Spin-1 Ising chain, with J₁, J₂, K₂, L and D

An infinite chain has spins S = 0 or ±1. The energy is the sum over i of w = J₁Sᵢ₋₁Sᵢ + J₂Sᵢ₋₂Sᵢ + K₂Sᵢ₋₂²Sᵢ² + LSᵢ₋₂Sᵢ₋₁²Sᵢ + DSᵢ². Bound the least energy per site, E₀, over all sequences, for (J₁, J₂, K₂, L, D) = (8, 6, 2, −4, 1), (1, −2, 2, 2, −2) and (6, 9, −4, −5, 3).

A sequence is a walk v → v′ on 9 states, the last two symbols, and w(x) is the cost of appending x. For any function u, u(v′) − u(v) telescopes, so E₀ ≥ min [w + u(v′) − u(v)] over all steps. Any cycle's mean cost is an upper bound, and the best u reaches the minimum mean cycle.

For (8, 6, 2, −4, 1), no step is cheaper than appending − to ++, so E₀ ≥ −8 − 6 + 2 + 4 + 1 = −7. Howard's policy iteration chooses one step p from each state, at first the cheapest. It keeps the best cycle, reroutes the states that miss it, and solves u(v) = w − (cycle mean) + u(v′) along p. The next round takes the steps of least w + u(v′). The table gives each round's p, after rerouting, and its u.

v | w(+) | w(0) | w(−) | p₁ | u₁ | p₂ | u₂ | p₃ | u₃ | p₄ | u₄
++ | 13 | 0 | −7 | − | −4 | 0 | 10/3 | 0 | 10/3 | − | 0
+0 | 9 | 0 | −3 | − | −4 | − | 0 | − | 0 | − | 0
+− | −3 | 0 | 9 | + | 0 | 0 | 7 | + | 11/3 | + | 11/3
0+ | 9 | 0 | −7 | − | −4 | 0 | 10/3 | 0 | 10/3 | − | 0
00 | 1 | 0 | 1 | + | 0 | + | 23/3 | − | 4 | − | 4
0− | −7 | 0 | 9 | + | −4 | + | −1/3 | + | −1/3 | + | −1/3
−+ | 9 | 0 | −3 | − | 0 | 0 | 10/3 | 0 | 10/3 | 0 | 10/3
−0 | −3 | 0 | 9 | + | −4 | + | 11/3 | + | 11/3 | + | 1/3
−− | −7 | 0 | 13 | + | −4 | + | −1/3 | + | −1/3 | + | −1/3

Gaps are relative to the full range of the energy per site, from the minimum to the maximum mean cycle, 49/3.
Round 1: repeating (+−) gives E₀ ≤ −3. A worst step, +− → −0, gives E₀ ≥ −4, a gap of 6.1%.
Round 2: repeating (−+0) gives E₀ ≤ −10/3. The worst step, 00 → 0−, gives E₀ ≥ 1 − 1/3 − 23/3 = −7, a gap of 22%.
Round 3: repeating (−+0) gives E₀ ≤ −10/3. A worst step, ++ → +−, gives E₀ ≥ −7 + 11/3 − 10/3 = −20/3, a gap of 20%.
Round 4: repeating (−+0) gives E₀ ≤ −10/3. Take u = u₄. Then no excess Δ = w + u(v′) − u(v) + 10/3 is negative:

v | u | Δ(+) | Δ(0) | Δ(−)
++ | 0 | 49/3 | 10/3 | 0
+0 | 0 | 37/3 | 22/3 | 0
+− | 11/3 | 0 | 0 | 25/3
0+ | 0 | 37/3 | 10/3 | 0
00 | 4 | 1/3 | 10/3 | 0
0− | −1/3 | 0 | 4 | 37/3
−+ | 10/3 | 9 | 0 | 2/3
−0 | 1/3 | 0 | 7 | 35/3
−− | −1/3 | 0 | 4 | 49/3

Δ vanishes along 0− → −+ → +0 → 0−, which repeats (+0−), so E₀ = (K₂ + 2D − J₁ − J₂)/3 = −10/3. The only other such cycle, (+−0), shares no state with it, so there is no residual entropy. Now vary L alone. As E₀ is concave, certificates at the crossings and limits (not shown) prove the whole table.

a ground state | E₀ | range
(+−) | 1 + L | L ≤ −13/3
(+0−) | −10/3 | −13/3 ≤ L ≤ 1/3
(++−−) | −3 − L | L ≥ 1/3

For (1, −2, 2, 2, −2), no step is cheaper than appending − to 0+, so E₀ ≥ −1 − 2 = −3.

v | w(+) | w(0) | w(−) | p₁ | u₁ | p₂ | u₂
++ | 1 | 0 | −1 | − | 0 | 0 | 5/3
+0 | −2 | 0 | 2 | + | −3 | + | 0
+− | −1 | 0 | 1 | + | 0 | 0 | 5/3
0+ | −1 | 0 | −3 | − | −2 | − | 1/3
00 | −2 | 0 | −2 | + | −3 | + | 0
0− | −3 | 0 | −1 | + | −2 | + | 1/3
−+ | 1 | 0 | −1 | − | 0 | 0 | 5/3
−0 | 2 | 0 | −2 | − | −3 | − | 0
−− | −1 | 0 | 1 | + | 0 | 0 | 5/3

Gaps are relative to the full range, 8/3.
Round 1: repeating (+−) gives E₀ ≤ −1. A worst step, ++ → +0, gives E₀ ≥ −3, a gap of 75%.
Round 2: repeating (+−0−+0) gives E₀ ≤ −5/3. Take u = u₂. Then no excess Δ = w + u(v′) − u(v) + 5/3 is negative:

v | u | Δ(+) | Δ(0) | Δ(−)
++ | 5/3 | 8/3 | 0 | 2/3
+0 | 0 | 0 | 5/3 | 4
+− | 5/3 | 2/3 | 0 | 8/3
0+ | 1/3 | 2 | 4/3 | 0
00 | 0 | 0 | 5/3 | 0
0− | 1/3 | 0 | 4/3 | 2
−+ | 5/3 | 8/3 | 0 | 2/3
−0 | 0 | 4 | 5/3 | 0
−− | 5/3 | 2/3 | 0 | 8/3

Δ vanishes along 0− → −+ → +0 → 0+ → +− → −0 → 0−, which repeats (+0+−0−), so E₀ = (J₂ + K₂ + 2D − J₁)/3 = −5/3. No other cycle ties. A cheapest fault, …(+0+−0−) +−0− (+0+−0−)…, pays 2/3 on −+ → +−. Now vary K₂ alone.

a ground state | E₀ | range
(+−) | K₂ − 3 | K₂ ≤ 1
(+0+−0−) | (K₂ − 7)/3 | 1 ≤ K₂ ≤ 13/4
(+00−) | −5/4 | K₂ ≥ 13/4

For (6, 9, −4, −5, 3), no step is cheaper than appending − to ++, so E₀ ≥ −6 − 9 − 4 + 5 + 3 = −11.

v | w(+) | w(0) | w(−) | p₁ | u₁ | p₂ | u₂
++ | 9 | 0 | −11 | − | −8 | − | −1
+0 | 8 | 0 | −10 | − | −7 | − | 0
+− | −3 | 0 | 1 | + | 0 | 0 | 5
0+ | 9 | 0 | −3 | − | 0 | 0 | 5
00 | 3 | 0 | 3 | + | 6 | + | 13
0− | −3 | 0 | 9 | + | 0 | 0 | 5
−+ | 1 | 0 | −3 | − | 0 | + | 5
−0 | −10 | 0 | 8 | + | −7 | + | 0
−− | −11 | 0 | 9 | + | −8 | + | −1

Gaps are relative to the full range, 14.
Round 1: repeating (+−) gives E₀ ≤ −3. A worst step, +− → −0, gives E₀ ≥ −7, a gap of 29%.
Round 2: repeating (−0+0) gives E₀ ≤ −5. Take u = u₂. Then no excess Δ = w + u(v′) − u(v) + 5 is negative:

v | u | Δ(+) | Δ(0) | Δ(−)
++ | −1 | 14 | 6 | 0
+0 | 0 | 18 | 18 | 0
+− | 5 | 2 | 0 | 0
0+ | 5 | 8 | 0 | 2
00 | 13 | 0 | 5 | 0
0− | 5 | 2 | 0 | 8
−+ | 5 | 0 | 0 | 2
−0 | 0 | 0 | 18 | 18
−− | −1 | 0 | 6 | 14

Δ vanishes along −− → −+ → ++ → +− → −−, which repeats (++−−), so E₀ = K₂ + D − J₂ − L = −5. The only other such cycle, (+0−0), shares no state with it, so there is no residual entropy. Now vary K₂ alone.

a ground state | E₀ | range
(++−−) | K₂ − 1 | K₂ ≤ −4
(+0−0) | (K₂ − 6)/2 | −4 ≤ K₂ ≤ 0
(+0−) | (K₂ − 9)/3 | 0 ≤ K₂ ≤ 9
(0) | 0 | K₂ ≥ 9